Shifting the density of four strictly correlated dipoles on 8 sites of a triangular lattice

A finite lattice model has four dipoles, at most one per site. Along two unit vectors at 60°, the sites are A (4,0), B (0,1), C (3,1), D (0,2), E (1,2), F (2,2), G (3,2), H (0,3):

         A
  B     C
   D E F G
    H

The dipolar pair energy 216/r³ is rounded to w = 216, 42, 27, 12, 8, 5, 5 at squared distances r² = 1, 3, 4, 7, 9, 12, 13. For 0 ≤ x ≤ 0.8 the mean occupations are ρ = A 0.3, B 1 − x, C 0.2 + x, D 0.8 − x, E 0.5, F 0.4, G 0.2 + x, H 0.6. A plan is a mixture of configurations (lists of occupied sites) with these means, and V(x) is the least mean repulsion of any plan.

The pair energies are
  B   C   D   E   F   G   H
A 5 216   5  12  27  42   5
B     8 216  42  12   5  27
C        12  42 216 216  12
D           216  27   8 216
E               216  27 216
F                   216  42
G                        12

Lower bounds. For a potential u on the sites, let c be the least of repulsion minus summed u over the 70 configurations. Averaging over a plan gives V(x) ≥ c + Σ u_i ρ_i(x), a line of slope u_C + u_G − u_B − u_D. Each u below is optimal at the stated x, and a configuration that attains c is in brackets.
1. At x = 0, u = (0, 218, 40, 437, 293, 89, 18, 248) has c = 496 − 948 = −452 (ABDE) and Σuρ = 910.1 − 597x, so V ≥ 458.1 − 597x.
2. At x = 0.8, u = (215, 0, 585, 166, 245, 434, 411, 185) has c = 555 − 1456 = −901 (ACEG) and Σuρ = 803.6 + 830x, so V ≥ −97.4 + 830x.
3. Lines 1 and 2 cross at x ≈ 0.39, where u = (0, 193, 211, 389, 260, 230, 193, 215) has c = 310 − 842 = −532 (ADEG) and Σuρ = 936 − 178x, so V ≥ 404 − 178x.
4. Lines 1 and 3 cross at x ≈ 0.13, where u = (0, 218, 199, 433, 289, 248, 181, 248) has c = 292 − 899 = −607 (ABDF) and Σuρ = 1032.9 − 271x, so V ≥ 425.9 − 271x.
5. Lines 2 and 3 cross at x ≈ 0.50, where u = (15, 0, 226, 181, 245, 260, 223, 185) has c = 310 − 664 = −354 (ADEG) and Σuρ = 576.6 + 268x, so V ≥ 222.6 + 268x.
6. Lines 1 and 4 cross at x ≈ 0.10, where u = (0, 218, 40, 433, 289, 89, 22, 248) has c = 292 − 740 = −448 (ABDF) and Σuρ = 905.7 − 589x, so V ≥ 457.7 − 589x.
7. Lines 3 and 4 cross at x ≈ 0.24, where u = (0, 193, 199, 397, 256, 226, 181, 223) has c = 292 − 816 = −524 (ABDF) and Σuρ = 938.8 − 210x, so V ≥ 414.8 − 210x.
8. Lines 3 and 5 cross at x ≈ 0.41, where u = (0, 15, 211, 196, 260, 245, 208, 200) has c = 310 − 664 = −354 (ADEG) and Σuρ = 603.6 + 208x, so V ≥ 249.6 + 208x.
9. Lines 2 and 5 cross at x ≈ 0.57, where u = (201, 0, 412, 170, 245, 271, 234, 185) has c = 503 − 1054 = −551 (ACDF) and Σuρ = 667.4 + 476x, so V ≥ 116.4 + 476x.
10. Lines 4 and 7 cross at x ≈ 0.18, where u = (0, 204, 199, 419, 275, 234, 181, 234) has c = 292 − 857 = −565 (ABDF) and Σuρ = 986.7 − 243x, so V ≥ 421.7 − 243x.
11. Lines 3 and 7 cross at x ≈ 0.34, where u = (0, 193, 199, 389, 248, 218, 181, 215) has c = 292 − 800 = −508 (ABDF) and Σuρ = 920.4 − 202x, so V ≥ 412.4 − 202x.
12. Lines 5 and 9 cross at x ≈ 0.51, where u = (190, 0, 401, 181, 245, 260, 223, 185) has c = 503 − 1032 = −529 (ACDF) and Σuρ = 664.1 + 443x, so V ≥ 135.1 + 443x.
13. Lines 2 and 9 cross at x ≈ 0.60, where u = (201, 0, 571, 166, 245, 434, 397, 185) has c = 518 − 1391 = −873 (ACFH) and Σuρ = 793.8 + 802x, so V ≥ −79.2 + 802x.
14. Lines 7 and 10 cross at x ≈ 0.21, where u = (0, 196, 199, 403, 259, 226, 181, 226) has c = 292 − 825 = −533 (ABDF) and Σuρ = 949.9 − 219x, so V ≥ 416.9 − 219x.

Upper bounds. At both ends, and wherever the highest line changes, a plan attains it:
x = 0: 0.3 BDFH + 0.2 ABEH + 0.2 BDEG + 0.1 ABDF + 0.1 BCDE + 0.1 BCDH costs 0.3·540 + 0.2·307 + 0.2·514 + 0.1·292 + 0.1·536 + 0.1·491 = 458.1.
Lines 1 and 6, x = 0.4/8 = 0.05: 0.25 BDEG + 0.2 BDFH + 0.15 ABDF + 0.15 BCEH + 0.1 ABEH + 0.1 BCDH + 0.05 ADFH costs 0.25·514 + 0.2·540 + 0.15·292 + 0.15·347 + 0.1·307 + 0.1·491 + 0.05·322 = 428.25.
Lines 6 and 4, x = 31.8/318 = 0.1: 0.2 ABDF + 0.2 BCEH + 0.2 BDEG + 0.1 ADFH + 0.1 BCDH + 0.1 BDFH + 0.1 BEGH costs 0.2·292 + 0.2·347 + 0.2·514 + 0.1·322 + 0.1·491 + 0.1·540 + 0.1·329 = 398.8.
Lines 4 and 10, x = 4.2/28 = 0.15: 0.2 BEGH + 0.15 ABDF + 0.15 ADFH + 0.15 BCEH + 0.15 BDEG + 0.1 BCDF + 0.1 BCDH costs 0.2·329 + 0.15·292 + 0.15·322 + 0.15·347 + 0.15·514 + 0.1·491 + 0.1·491 = 385.25.
Lines 10 and 14, x = 4.8/24 = 0.2: 0.3 BEGH + 0.2 BCDF + 0.1 ABDF + 0.1 ADEG + 0.1 ADFH + 0.1 BCDH + 0.1 BCEH costs 0.3·329 + 0.2·491 + 0.1·292 + 0.1·310 + 0.1·322 + 0.1·491 + 0.1·347 = 373.1.
Lines 14 and 7, x = 2.1/9 = 7/30: 4/15 BEGH + 1/6 ABDF + 1/6 BCDF + 1/6 BCEH + 0.1 CDGH + 1/15 ADEG + 1/15 ADFH costs (4/15)·329 + (1/6)·292 + (1/6)·491 + (1/6)·347 + 0.1·476 + (1/15)·310 + (1/15)·322 = 365.8.
Lines 7 and 11, x = 2.4/8 = 0.3: 0.2 ADEG + 0.2 BCDF + 0.2 BEGH + 0.1 ABFH + 0.1 BCEH + 0.1 BCFH + 0.1 CDGH costs 0.2·310 + 0.2·491 + 0.2·329 + 0.1·118 + 0.1·347 + 0.1·317 + 0.1·476 = 351.8.
Lines 11 and 3, x = 8.4/24 = 0.35: 0.3 ADEG + 0.3 BCFH + 0.15 BEGH + 0.1 BCDF + 0.05 BCEH + 0.05 BCGH + 0.05 CDGH costs 0.3·310 + 0.3·317 + 0.15·329 + 0.1·491 + 0.05·347 + 0.05·280 + 0.05·476 = 341.7.
Lines 3 and 8, x = 154.4/386 = 0.4: 0.4 BCFH + 0.3 ADEG + 0.1 BCGH + 0.1 BEGH + 0.1 CDEG costs 0.4·317 + 0.3·310 + 0.1·280 + 0.1·329 + 0.1·521 = 332.8.
Lines 8 and 5, x = 27/60 = 0.45: 0.35 BCFH + 0.3 ADEG + 0.1 BCGH + 0.1 CEGH + 0.05 BCEG + 0.05 BFGH + 0.05 CDEG costs 0.35·317 + 0.3·310 + 0.1·280 + 0.1·525 + 0.05·340 + 0.05·314 + 0.05·521 = 343.2.
Lines 5 and 12, x = 87.5/175 = 0.5: 0.3 BCFH + 0.2 ADEG + 0.2 CEGH + 0.1 ADFG + 0.1 BCEG + 0.1 BCGH costs 0.3·317 + 0.2·310 + 0.2·525 + 0.1·325 + 0.1·340 + 0.1·280 = 356.6.
Lines 12 and 9, x = 18.7/33 = 17/30: 4/15 CEGH + 1/6 ADFG + 1/6 BCEG + 1/6 BCFH + 0.1 BCGH + 1/15 ACDF + 1/15 AEGH costs (4/15)·525 + (1/6)·325 + (1/6)·340 + (1/6)·317 + 0.1·280 + (1/15)·503 + (1/15)·314 = 5792/15.
Lines 9 and 13, x = 195.6/326 = 0.6: 0.3 CEGH + 0.2 ADFG + 0.2 BCEG + 0.1 ACFH + 0.1 BCFH + 0.1 BCGH costs 0.3·525 + 0.2·325 + 0.2·340 + 0.1·518 + 0.1·317 + 0.1·280 = 402.
Lines 13 and 2, x = 18.2/28 = 0.65: 0.25 BCEG + 0.25 CEGH + 0.15 ACFH + 0.15 ADFG + 0.1 BCGH + 0.1 CFGH costs 0.25·340 + 0.25·525 + 0.15·518 + 0.15·325 + 0.1·280 + 0.1·714 = 442.1.
x = 0.8: 0.4 CFGH + 0.3 ACEG + 0.1 BCEG + 0.1 BCGH + 0.1 CEGH costs 0.4·714 + 0.3·555 + 0.1·340 + 0.1·280 + 0.1·525 = 566.6.
Mixing neighbouring plans attains it in between, so V is exact throughout. Its greatest sag below its end-to-end chord is 179.55, and relative to that the largest gap was 61% with 2 lines, 23% with 3 or 4, 6.8% with 5 to 8, 1.0% with 9 to 11, 0.72% with 12 and 0.12% with 13.

At a kink two potentials are optimal, so their difference stops a combination of counts n from fluctuating:
x | slope | in every optimal plan
0.05 | −597 → −589 | n(G) − n(DE) = −1
0.1 | −589 → −271 | n(CFG) = 1
0.15 | −271 → −243 | n(ACG) = 1
0.2 | −243 → −219 | n(ACG) − n(DE) = 0
7/30 | −219 → −210 | 2n(D) + n(BEH) = 3
0.3 | −210 → −202 | n(ABCG) = 2
0.35 | −202 → −178 | n(CEFG) = 2
0.4 | −178 → 208 | 15n(FG) − 15n(H) − 178n(B) − 193n(D) = −178, and also n(BD) = 1
0.45 | 208 → 268 | n(ACFG) = 2
0.5 | 268 → 443 | n(AC) = 1
17/30 | 443 → 476 | 2n(D) + n(BEH) = 2
0.6 | 476 → 802 | 163n(FG) + 159n(C) − 4n(D) = 322, and also n(CFG) = 2
0.65 | 802 → 830 | n(ACG) = 2
For any bias b between −178 and 208, V(x) − bx is least at x = 0.4.